14 electrons in a three-dimensional parabolic dot

N = 14 electrons have H = Σ½(pᵢ² + rᵢ²) + ΣV(rᵢⱼ) on ℝ³, in oscillator units, with V = 2/r for each of 91 pair distances r. This is Hooke's atom with ω = 1/4 in atomic units. E is the ground-state energy.

Bounds are rounded outwards (lower ones down, upper ones up), and the constants in the tangent and Onsager bounds in the safe direction. Gaps come from the printed numbers.

Filling shells gives 2 × 1.5 + 6 × 2.5 + 6 × 3.5 = 39 for V = 0, of which 37.5 is internal. Keeping fractions x of the internal kinetic energy and y of the trap leaves 37.5√(xy).

Tangent: convexity in r² gives 1/r ≥ 3/(2 × 3.35) − r²/(2 × 3.35³). Over 91 pairs that uses 14 × 2/3.35³ ≤ 0.74478 of the trap, so E ≥ 1.5 + 37.5√0.25522 + 273/3.35, at least 101.93.

Pairs: give them 0.4 of the kinetic energy and 0.85 of the trap, as 0.8p²/14 + 0.85r²/28 + 2/r each. Its levels are certified to be at least 1.0091 if even and 1.0205 if odd, and the Young diagram [2⁷] allows the most even pairs, (91 − 35)/2 = 28. So E ≥ 1.5 + 37.5√(0.6 × 0.15) + 28 × 1.0091 + 63 × 1.0205 ≥ 105.29. Giving them everything, as Hall and Post do, yields 104.95.

Onsager: centre a countercharge 14 on the centre of mass, ρ = 0, filling a ball of radius 3.35. Its potential is at least 21(1 − ρ²/33.6675)/3.35, and its self-energy is 117.6/3.35. Spreading each electron in a ball of radius 3.35/∛14 costs at most 0.9∛14/3.35. As field energy is positive, ΣV + 0.74478 × ½Σρᵢ² ≥ 2 × (52.656 − 9.066) up to rounding, so E ≥ 1.5 + 37.5√0.25522 + 87.180, at least 107.62.

From above, average the C(12, 6) determinants of least quanta at internal frequency Ω. By relative quanta q, with 1/r in units of √(Ω/2π):
q | pairs | ⟨1/r⟩ | product
0 | 2381/176 | 2 | 27.057
1 | 1053/22 | 4/3 | 63.818
2 | 1053/88 | 7/6 | 13.960
3 | 180/11 | 1 | 16.364
4 | 225/176 | 11/12 | 1.172
The sum is 122.371, so the energy is 1.5 + 18.75(Ω + 1/Ω) + 97.638√Ω, and Ω = 0.45 gives E ≤ 117.11.

Relative to the shift 117.11 − 39, the gaps are 19% for the tangent, 15% for pairs and 12% for Onsager, so 107.62 ≤ E ≤ 117.11.

For other N:
N | free | tangent point | tangent bound | radius | Onsager | Ω | upper
7 | 15.5 | 2.8 | 32.42 | 2.8 | 32.81 | 0.54 | 36.62
13 | 35.5 | 3.3 | 90.28 | 3.25 | 94.91 | 0.46 | 103.56
15 | 42.5 | 3.4 | 114.09 | 3.4 | 120.98 | 0.44 | 131.27
28 | 96 | 4.1 | 319.00 | 4.05 | 349.60 | 0.37 | 371.61